Bounding an observable with 2-RDM conditions: 4 electrons in 6 orbitals of [H₂B···H···CH₂CH₃]⁺ with H1 1.39 Å from B and 1.32 Å from C5

The reacting complex [H₂B···H···CH₂CH₃]⁺, with H1 1.39 Å from B and 1.32 Å from C5, in a straight line. Bond lengths in Å: B–H4 1.16. We keep 4 electrons in 6 localized RHF/6-31G* orbitals, and freeze the other 20. Filled in the mean field: 1 = σ(B–H1–C5), 2 = σ(B–H4). Empty: 3 = σ*(H1–C5), 4 = p(B), 5 = σ*(H1–B), 6 = σ*(B–H4).

H = Σ h_pq E_pq + ½ Σ (pq|rs)(E_pq E_rs − δ_qr E_ps), where E_pq = a_p†a_q + b_p†b_q, and a and b annihilate up and down electrons. Our bounds are for this finite model, defined by these rounded integrals, with h_pq = h_qp, (pq|rs) = (qp|rs) = (rs|pq) and all others zero. Repulsion integrals under 10 were replaced by their mean field. All energies are in millihartree.
h11 = −2038, h22 = −2046, h33 = −1114, h44 = −1570, h55 = −1453, h66 = −1206, h12 = −58, h13 = −167, h15 = 28, h16 = −29, h23 = 2, h25 = 67, h26 = −57, h35 = 194, h36 = −12, h56 = 81
(11|11) = 590, (11|22) = 280, (11|33) = 508, (11|44) = 326, (11|55) = 475, (11|66) = 287, (22|22) = 651, (22|33) = 204, (22|44) = 420, (22|55) = 401, (22|66) = 601, (33|33) = 626, (33|44) = 232, (33|55) = 349, (33|66) = 209, (44|44) = 481, (44|55) = 434, (44|66) = 411, (55|55) = 531, (55|66) = 400, (66|66) = 607
(13|13) = 120, (14|14) = 13, (15|15) = 103, (16|16) = 10, (24|24) = 38, (25|25) = 30, (26|26) = 141, (35|35) = 28, (45|45) = 30, (46|46) = 29, (56|56) = 27
(11|13) = 78, (11|15) = 89, (11|16) = −14, (11|23) = 12, (11|25) = −33, (11|26) = 50, (11|35) = 56, (11|36) = −12, (11|56) = −26, (22|13) = 44, (22|15) = −64, (22|16) = 27, (22|23) = −25, (22|26) = −42, (33|13) = −51, (33|15) = 106, (33|16) = −14, (33|23) = 21, (33|25) = −23, (33|26) = 27, (33|35) = 24, (33|36) = −10, (33|56) = −20, (44|12) = 12, (44|13) = 55, (44|15) = −68, (44|26) = 73, (55|12) = 14, (55|13) = 96, (55|15) = −18, (55|25) = −17, (55|26) = 76, (55|35) = 36, (66|13) = 47, (66|15) = −62, (66|16) = 24, (66|23) = −23, (66|26) = −69, (66|36) = 10
(12|25) = −11, (12|26) = 12, (13|26) = 12, (13|35) = 42, (14|24) = 11, (14|45) = −18, (15|16) = −12, (15|26) = −18, (15|35) = 34, (16|56) = −10, (24|45) = −13, (24|46) = 30, (25|26) = −10, (25|56) = 23, (26|36) = −10, (45|46) = −11

We want two-sided bounds on A = m1n5, a charge correlation of σ(B–H1–C5) and σ*(H1–B), in the lowest singlet. Which conditions matter for it? The variational 2-RDM (two-electron reduced density matrix) lower bound, or bootstrap, is a semidefinite program. Its unknowns are the one- and two-body moments (expectation values), and it minimizes ⟨H⟩ under conditions that the true state meets. The moments that it finds, the minimizer, need not be those of any state. They can be taken real, and averaged over spin rotations and the changes of orbitals' signs that leave H unchanged. We start with the sum rules ⟨N⟩ = 4, ⟨E_pq N⟩ = 4⟨E_pq⟩ and ⟨S²⟩ = 0, and with ⟨O†O⟩ ≥ 0 for every O that removes two electrons (the P condition), adds two (Q) or moves one (G). To bound A, we minimize ⟨A⟩ or ⟨−A⟩ instead, with the ceiling ⟨H⟩ ≤ −5840.11, which is just above the energy of the trial state. At each step we try further conditions, going on to larger ones, up to a limit, if none gains much. We shortlist them by their results, and from that list keep the cheapest that narrows the range at least half as much as the best. Tables also give the gain in the energy bound.

For orbital 1, say, α1 = a1†a1, β1 = b1†b1, α1′ = 1 − α1, n1 = E11, m1 = 2 − n1, S1 is its spin, and z1, s1 and d1 project on zero, single and double occupation. A configuration lists the number of electrons in each orbital. We compare with a trial state, here the lowest singlet eigenvector, at −5840.118. Its main configurations, with their weights rounded down, are 220000 97.6%, 200002 0.69%, 022000 0.66%, 020020 0.52%, 021010 0.13%, 200200 0.12%. Numbers are computed in floating point unless they are called proved. Proved bounds are rounded outwards. Unproved energies and gains can be off by 1 in their last digit, as we round them so that they add up. Working uses the printed numbers, an expectation value given without working uses the unrounded moments, and a 0 may be a small number rounded.

The trial state has ⟨A⟩ = 0.0249. Adding λA to H, made Hermitian, would change its energy by λ⟨A⟩ − ½χλ² to second order, with χ = 0.147 per hartree. So actual states with a small extra energy g can shift ⟨A⟩ by about √(2χg). P, Q and G bound the energy by −5841.296, which is g = 1.186 below the ceiling, and that suggests a range of ±0.0187. Diagonalizing H + λA for all λ shows that actual singlet states within that g shift it by −0.0151 and +0.0222 at most.

Step 1. The range is 0.0116 to 0.0505, a width of 0.0389. We always look at the end that is further from the trial state's value. Here that is the upper end, the minimizer of ⟨−A⟩. We show a few of the moments, rounded, in units of 10⁻⁵. We mostly pick ones that differ a lot from the trial state's, or that A or a test below depends on.
moment | meaning | trial state | minimizer
n5 | electrons in σ*(H1–B) | 1367 | 2614
z1 | σ(B–H1–C5) empty | 1370 | 2042
m1m2 | holes in σ(B–H1–C5) times holes in σ(B–H4) | 152 | 2053
m1n5 | holes in σ(B–H1–C5) times electrons in σ*(H1–B) | 2490 | 5053
E21² | a pair from σ(B–H1–C5) to σ(B–H4) | 485 | 965
E51² | a pair from σ(B–H1–C5) to σ*(H1–B) | −14476 | −19858
E53n5 | an electron from σ*(H1–C5) to σ*(H1–B), times electrons in σ*(H1–B) | −395 | −762
Against the trial state, the minimizer changes the terms of H that move no electrons by +12.58. Among the others, it saves most on moving a pair from σ(B–H1–C5) to σ*(H1–B) (−5.54), then an electron from σ*(H1–C5) to σ*(H1–B) (−2.35).
With K = n3 + n4 + n5 + n6 electrons excited, ⟨K(K − 1)⟩/⟨K⟩ would be 1 for double excitations alone. It is 1.02 in the trial state and 1.57 in the minimizer, whose excitations come in larger bunches.

In the first two steps we search separately for broken equations ⟨[H, E_pq]⟩ = 0, and may reserve a numbered test for one of them, even if other kinds of test promise more. To find the other numbered tests, we scan thousands of simple inequalities at the minimizer, and pick a few that it breaks, favouring short ones with a large estimated gain.

(1) An eigenstate's energy doesn't change to first order when σ*(H1–C5) is rotated into σ*(H1–B), so ⟨[H, E53]⟩ = 0. We write out the commutator's largest terms, with the moments as plain numbers, and add the others last.
⟨[H, E53]⟩ = ⟨−306 n5 + 306 n3 + 56 m1n5 − 56 m1n3 − 221 n3E53 − 17 E31E51 + 126 E53n5 + …⟩ = −306(0.02614) + 306(0.01783) + 56(0.05053) − 56(0.03491) − 221(−0.00601) − 17(0.06764) + 126(−0.00762) + 0.031 ≈ −2.419, which is impossible.

Erdahl's T1 condition is ⟨O†O + OO†⟩ ≥ 0 for any sum O of products of three annihilators. The three-body terms cancel.
(2) This tests the amplitude for moving a pair from σ(B–H1–C5) to σ*(H1–C5) with the T1 operators u = a1b1a5, v = a2b2a5 and w = a3b3a5, writing (u,v) for ⟨u†v + vu†⟩.
(u,u) = ⟨α1β1α5 + α1′β1′α5′⟩ = ⟨α5 + α1′β1′ − α1′α5 − β1′α5⟩ = 1307 + 2042 − 1273 − 1253 = 823
(v,v) = ⟨α2β2α5 + α2′β2′α5′⟩ = ⟨α5 + α2′β2′ − α2′α5 − β2′α5⟩ = 1307 + 1010 − 318 − 308 = 1691
(w,w) = ⟨α3β3α5 + α3′β3′α5′⟩ = ⟨1 − α3 − β3 − α5 + α3β3 + α3α5 + β3α5⟩ = 100000 − 892 − 892 − 1307 + 738 + 53 + 193 = 97893
(u,v) = ⟨a2†b2†b1a1⟩ = 483
(u,w) = ⟨a3†b3†b1a1⟩ = −8443
(v,w) = ⟨a3†b3†b2a2⟩ = 409
For O = 11u − 3v + w, (O,O) = 121(823) + 9(1691) + 97893 − 66(483) + 22(−8443) − 6(409) = −7383, which is impossible. The trial state gives 15172.

T2 is like T1, but for products of a creator followed by two annihilators.
(3) This tests the amplitude for moving a pair from σ(B–H1–C5) to σ(B–H4) with the T2 operators u = b1†a2a6, v = b1†a1a2 and w = b2†a1a6.
(u,u) = ⟨β1′α2α6 + β1α2′α6′⟩ = ⟨α2′ − β1′α2′ + β1′α6 − α2′α6⟩ = 1102 − 536 + 240 − 791 = 15
(v,v) = ⟨α1β1′α2 + α1′β1α2′⟩ = ⟨β1′ − α1′β1′ + α1′α2′ − β1′α2′⟩ = 2157 − 2042 + 490 − 536 = 69
(w,w) = ⟨α1β2′α6 + α1′β2α6′⟩ = ⟨α1′ − α1′β2′ − α1′α6 + β2′α6⟩ = 2157 − 536 − 279 + 767 = 2109
(u,v) = ⟨−a6†a1β1′ + a6†a1α2′⟩ = −(−54) + 32 = 86
(u,w) = ⟨−a2†b2†b1a1⟩ = −483
(v,w) = ⟨−a6†b1†b2a2⟩ = −3
For O = 4u − 2v + w, (O,O) = 16(15) + 4(69) + 2109 − 16(86) + 8(−483) − 4(−3) = −2603, which is impossible. The trial state gives 3131.

Braces limit O to some orbitals. Three sets in braces give the orbitals for each of O's three factors. Doublet or quartet limits O to that spin. A triangle inequality says that the probabilities of an occupation pattern on three spin orbitals and of its opposite have a nonnegative sum. The Brillouin conditions are ⟨[H, E_pq]⟩ = 0, which holds in any eigenstate.
A condition's cost is its number of Lagrange multipliers: one for an equation or inequality, and r(r + 1)/2 for each spin block with r rows, which makes 2034 for P, Q and G.
To search for good orbitals for a type of condition, we estimate the gains of many choices for the end that we look at, solve with up to three of the most promising, and list the best for that end. Other candidates may just take the orbitals of a numbered test. In all we solve with 16 conditions, and list 10.
condition | cost | energy gain | least ⟨A⟩ | greatest ⟨A⟩ | width
(1) alone | 1 | 0.000 | 0.0132 | 0.0470 | 0.0338
(2) with any coefficients | 6 | 0.037 | 0.0116 | 0.0502 | 0.0386
(3) with any coefficients | 6 | 0.058 | 0.0117 | 0.0495 | 0.0378
Brillouin conditions | 15 | 0.000 | 0.0133 | 0.0464 | 0.0331
quartet T2 on {1,2,6} | 45 | 0.108 | 0.0120 | 0.0487 | 0.0367
T1 on {3}{1,5}{1,3,5,6} | 61 | 0.080 | 0.0117 | 0.0487 | 0.0370
(3) for every choice of orbitals | 120 | 0.054 | 0.0117 | 0.0496 | 0.0379
quartet T2 on {1,2,5}†{1,2,6}{2,5,6} | 171 | 0.207 | 0.0122 | 0.0472 | 0.0350
T1 on {1,2,3,5} | 220 | 0.230 | 0.0118 | 0.0456 | 0.0338
all triangle inequalities | 440 | 0.002 | 0.0116 | 0.0505 | 0.0389
The Brillouin conditions close 0% of the energy gap, and 15% of the range. We keep (1) alone.

Step 2. We look at the upper end, the minimizer of ⟨−A⟩. The unit is now 10⁻⁴.
moment | meaning | trial state | minimizer
m1 | holes in σ(B–H1–C5) | 286 | 448
m1m2 | holes in σ(B–H1–C5) times holes in σ(B–H4) | 15 | 211
m1n5 | holes in σ(B–H1–C5) times electrons in σ*(H1–B) | 249 | 470
E21² | a pair from σ(B–H1–C5) to σ(B–H4) | 48 | 101
E51² | a pair from σ(B–H1–C5) to σ*(H1–B) | −1448 | −1886
⟨K(K − 1)⟩/⟨K⟩ is 1.56, against 1.02 in the trial state.

(4) This tests the amplitude for moving a pair from σ(B–H1–C5) to σ(B–H4) with the T2 operators u = b1†a2a6, v = b6†a5a6 and w = b2†a1a6.
(u,u) = ⟨β1′α2α6 + β1α2′α6′⟩ = ⟨α2′ − β1′α2′ + β1′α6 − α2′α6⟩ = 112 − 55 + 24 − 80 = 1
(v,v) = ⟨α5α6β6′ + α5′α6′β6⟩ = ⟨β6 + α5α6 − α5β6 − α6β6⟩ = 81 + 11 − 13 − 73 = 6
(w,w) = ⟨α1β2′α6 + α1′β2α6′⟩ = ⟨α1′ − α1′β2′ − α1′α6 + β2′α6⟩ = 224 − 55 − 29 + 77 = 217
(u,v) = ⟨−a2†b6†b1a5⟩ = −2
(u,w) = ⟨−a2†b2†b1a1⟩ = −50
(v,w) = ⟨−a1†b6†b2a5⟩ = 28
For O = 4u − 2v + w, (O,O) = 16(1) + 4(6) + 217 − 16(−2) + 8(−50) − 4(28) = −223, which is impossible. The trial state gives 296.

T2′ extends T2 by letting each of its two squares add its own single annihilators, on any of the same orbitals, to O. We can ask that a few orbitals have a positive reduced density matrix, with only the electron numbers and spins that the other orbitals can complete. Its higher moments are new unknowns, shared with any other condition on those orbitals.
We solve with 14 conditions, and list 6.
condition | cost | energy gain | least ⟨A⟩ | greatest ⟨A⟩ | width
Brillouin conditions | 15 | 0.000 | 0.0133 | 0.0464 | 0.0331
T1 on {1,3,5} | 37 | 0.035 | 0.0132 | 0.0459 | 0.0327
T2′ on {1,6} | 81 | 0.000 | 0.0132 | 0.0470 | 0.0338
density matrix of {1,2,6} | 91 | 0.203 | 0.0140 | 0.0445 | 0.0305
doublet T1 on {1,2,3,5} | 210 | 0.230 | 0.0133 | 0.0424 | 0.0291
T2 on {1,2,6}†{6}{1,2,5} | 216 | 0.086 | 0.0135 | 0.0456 | 0.0321
We keep the density matrix of {1,2,6}.

Step 3. We look at the upper end, the minimizer of ⟨−A⟩. The unit is now 10⁻⁵.
moment | meaning | trial state | minimizer
d4 | p(B) doubly occupied | 163 | 231
m1 | holes in σ(B–H1–C5) | 2857 | 4261
n5 | electrons in σ*(H1–B) | 1367 | 2318
m1n5 | holes in σ(B–H1–C5) times electrons in σ*(H1–B) | 2490 | 4447
E51² | a pair from σ(B–H1–C5) to σ*(H1–B) | −14476 | −18445
⟨K(K − 1)⟩/⟨K⟩ is 1.30, against 1.02 in the trial state.

(5) This tests the amplitude for moving an electron from σ(B–H1–C5) to σ*(B–H4) with the T2 operators u = b4†a1a4 and v = b4†a4a6.
(u,u) = ⟨α1α4β4′ + α1′α4′β4⟩ = ⟨α4 − α1′α4 + α1′β4 − α4β4⟩ = 241 − 131 + 123 − 231 = 2
(v,v) = ⟨α4β4′α6 + α4′β4α6′⟩ = ⟨β4 − α4β4 + α4α6 − β4α6⟩ = 241 − 231 + 17 − 21 = 6
(u,v) = ⟨−a6†a1α4 + a6†a1β4⟩ = −12 + 28 = 16
For O = u − v, (O,O) = 2 + 6 − 2(16) = −24, which is impossible. The trial state gives 0.

The stability condition is ⟨[O†, [H, O]]⟩ ≥ 0 for every combination O of the E_pq, which keeps N and S and so can't lower the energy.
We solve with 12 conditions, and list 8.
condition | cost | energy gain | least ⟨A⟩ | greatest ⟨A⟩ | width
T2 on {4}†{4}{1,6} | 13 | 0.006 | 0.0141 | 0.0443 | 0.0302
Brillouin conditions | 15 | 0.004 | 0.0142 | 0.0439 | 0.0297
T1 on {1,3,5} | 37 | 0.035 | 0.0140 | 0.0434 | 0.0294
(5) for every choice of orbitals | 60 | 0.007 | 0.0141 | 0.0443 | 0.0302
T2 on {1,2,3,6}†{5}{1,3} | 172 | 0.013 | 0.0140 | 0.0438 | 0.0298
T1 on {1,5}{1,2,3}{2,3,5} | 181 | 0.186 | 0.0141 | 0.0404 | 0.0263
all triangle inequalities | 440 | 0.000 | 0.0141 | 0.0445 | 0.0304
stability condition | 666 | 0.000 | 0.0140 | 0.0445 | 0.0305
We keep T1 on {1,5}{1,2,3}{2,3,5}.

Step 4. We look at the upper end, the minimizer of ⟨−A⟩.
moment | meaning | trial state | minimizer
d4 | p(B) doubly occupied | 163 | 217
m1 | holes in σ(B–H1–C5) | 2857 | 4109
n5 | electrons in σ*(H1–B) | 1367 | 2165
m1n5 | holes in σ(B–H1–C5) times electrons in σ*(H1–B) | 2490 | 4042
E51² | a pair from σ(B–H1–C5) to σ*(H1–B) | −14476 | −18050
⟨K(K − 1)⟩/⟨K⟩ is 1.27, against 1.02 in the trial state.

(6) W = S2·S4 − S3·S4 vanishes unless p(B) has an unpaired electron. If only orbital 2 has one too, W ≥ −¾, and if only 3 has, W ≥ −¼. If both have, W is 0 in the quartet and ±½√3 in the doublets. So, rounding down, W ≥ −⅞ s4.
⟨⅞ s4 + S2·S4 − S3·S4⟩ = ⅞(10) + (−14) − 11 = −16.25, which is impossible. The trial state gives 0.

(7) The spin of σ*(H1–C5) can couple to p(B) only while that holds one electron, and S3·S4 is −¾ in a singlet and ¼ in a triplet. So S3·S4 ≤ ¼ s4.
⟨¼ s4 − S3·S4⟩ = ¼(10) − 11 = −8.5, which is impossible. The trial state gives 0.

We solve with 17 conditions, and list 10.
condition | cost | energy gain | least ⟨A⟩ | greatest ⟨A⟩ | width
(7) alone | 1 | 0.001 | 0.0141 | 0.0404 | 0.0263
Brillouin conditions | 15 | 0.003 | 0.0143 | 0.0400 | 0.0257
(7) for every choice of orbitals | 30 | 0.001 | 0.0141 | 0.0404 | 0.0263
T2 on {2,4} | 39 | 0.001 | 0.0141 | 0.0404 | 0.0263
quartet T2 on {2,4,6} | 45 | 0.008 | 0.0141 | 0.0403 | 0.0262
density matrix of {2,3,4} | 91 | 0.007 | 0.0141 | 0.0403 | 0.0262
(6) for every choice of orbitals | 120 | 0.003 | 0.0141 | 0.0404 | 0.0263
T1 on {2,4,5,6} | 220 | 0.058 | 0.0144 | 0.0401 | 0.0257
density matrix of {1,2,3,5} | 507 | 0.397 | 0.0171 | 0.0357 | 0.0186
stability condition | 666 | 0.000 | 0.0141 | 0.0404 | 0.0263
We keep the density matrix of {1,2,3,5}.

Step 5. We look at the upper end, the minimizer of ⟨−A⟩.
moment | meaning | trial state | minimizer
d4 | p(B) doubly occupied | 163 | 186
m1 | holes in σ(B–H1–C5) | 2857 | 3763
n5 | electrons in σ*(H1–B) | 1367 | 1918
m1n5 | holes in σ(B–H1–C5) times electrons in σ*(H1–B) | 2490 | 3573
E51² | a pair from σ(B–H1–C5) to σ*(H1–B) | −14476 | −17076

(8) X = α2′ + β4 − α4 takes integer values, so X(X − 1) ≥ 0.
⟨½X(X − 1)⟩ = ⟨α4 − α2′α4 + α2′β4 − α4β4⟩ = 188 − 178 + 172 − 186 = −4, which is impossible. The trial state gives 0.

We solve with 19 conditions, and list 10. From a long list like this one we also drop some at random, but never the best of all for that end.
condition | cost | energy gain | least ⟨A⟩ | greatest ⟨A⟩ | width
Brillouin conditions | 15 | 0.006 | 0.0173 | 0.0353 | 0.0180
density matrix of {2,4} | 15 | 0.003 | 0.0171 | 0.0357 | 0.0186
(8) for every choice of orbitals | 30 | 0.003 | 0.0171 | 0.0357 | 0.0186
T1 on {1,3,5,6} | 220 | 0.012 | 0.0171 | 0.0355 | 0.0184
doublet T2 on {1,3,5,6}†{2}{2,3,5,6} | 406 | 0.002 | 0.0171 | 0.0357 | 0.0186
T2 on {1,2,4} | 423 | 0.006 | 0.0172 | 0.0356 | 0.0184
doublet T1 on {1,2,3}{1,3,5}{2,3,5,6} | 595 | 0.046 | 0.0173 | 0.0348 | 0.0175
quartet T2 on {1,2,3,4,5,6}†{1,4,5,6}{2,4,5,6} | 1830 | 0.133 | 0.0185 | 0.0337 | 0.0152
doublet T1 | 2485 | 0.205 | 0.0191 | 0.0320 | 0.0129
all of T1 | 2695 | 0.205 | 0.0191 | 0.0320 | 0.0129
We keep quartet T2 on {1,2,3,4,5,6}†{1,4,5,6}{2,4,5,6}.

Step 6. We look at the upper end, the minimizer of ⟨−A⟩.
moment | meaning | trial state | minimizer
d4 | p(B) doubly occupied | 163 | 177
m1 | holes in σ(B–H1–C5) | 2857 | 3579
n5 | electrons in σ*(H1–B) | 1367 | 1818
m1n5 | holes in σ(B–H1–C5) times electrons in σ*(H1–B) | 2490 | 3370
E51² | a pair from σ(B–H1–C5) to σ*(H1–B) | −14476 | −16702

(9) This tests the amplitude for moving an electron from σ*(H1–C5) to σ*(H1–B) with the T2 operators u = b4†a3a4, v = b4†a2a4 and w = b4†a4a5.
(u,u) = ⟨α3α4β4′ + α3′α4′β4⟩ = ⟨β4 + α3α4 − α3β4 − α4β4⟩ = −0.6, which is already impossible
(v,v) = ⟨α2α4β4′ + α2′α4′β4⟩ = ⟨α4 − α2′α4 + α2′β4 − α4β4⟩ = 0.6
(w,w) = ⟨α4β4′α5 + α4′β4α5′⟩ = ⟨β4 − α4β4 + α4α5 − β4α5⟩ = 1.1
(u,v) = ⟨a3†a2α4 − a3†a2β4⟩ = 1.1
(u,w) = ⟨−a5†a3α4 + a5†a3β4⟩ = −1.4
(v,w) = ⟨−a5†a2α4 + a5†a2β4⟩ = 0.4
For O = 2u − v + w, (O,O) = 4(−0.6) + 0.6 + 1.1 − 4(1.1) + 4(−1.4) − 2(0.4) = −11.5, which is impossible. The trial state gives 0.

We solve with 17 conditions, and list 10.
condition | cost | energy gain | least ⟨A⟩ | greatest ⟨A⟩ | width
Brillouin conditions | 15 | 0.005 | 0.0187 | 0.0333 | 0.0146
all triangle inequalities | 440 | 0.000 | 0.0185 | 0.0337 | 0.0152
density matrix of {1,3,5,6} | 507 | 0.113 | 0.0197 | 0.0312 | 0.0115
density matrix of {2,3,4,5} | 507 | 0.001 | 0.0186 | 0.0337 | 0.0151
T2′ on {3,4,5} | 606 | 0.001 | 0.0186 | 0.0337 | 0.0151
T1 on {3,5}{1,2,3,4,6}{1,2,4,5,6} | 1411 | 0.085 | 0.0195 | 0.0320 | 0.0125
T2 on {1,2,5,6}†{1,6}{2,3,5} | 1476 | 0.011 | 0.0186 | 0.0334 | 0.0148
all of T1 | 2695 | 0.131 | 0.0201 | 0.0308 | 0.0107
quartet T2 on {1,2,3,5,6}†{1,3,4,5,6}{2,3,4,5,6} | 2850 | 0.087 | 0.0195 | 0.0319 | 0.0124
T2 on {1,2,3,5,6}†{1,2,3,6}{1,2,3,5,6} | 8535 | 0.116 | 0.0199 | 0.0312 | 0.0113
We keep the density matrix of {1,3,5,6}.

For comparison, we add whole conditions to P, Q and G in place of ours.
condition | cost | energy gap | width | width with the Brillouin conditions too
all of T1 | 2695 | 0.466 | 0.0237 | 0.0196
all of T2′ | 30201 | 0.009 | 0.0045 | 0.0037

For the conditions that we kept, the Lagrange multipliers write A and −A as constants plus terms with nonnegative expectation values (sum-of-squares certificates, too long to print). Rounding them and the trial state, checking in exact arithmetic and rounding the result outwards proves 0.0197 ≤ ⟨A⟩ ≤ 0.0312.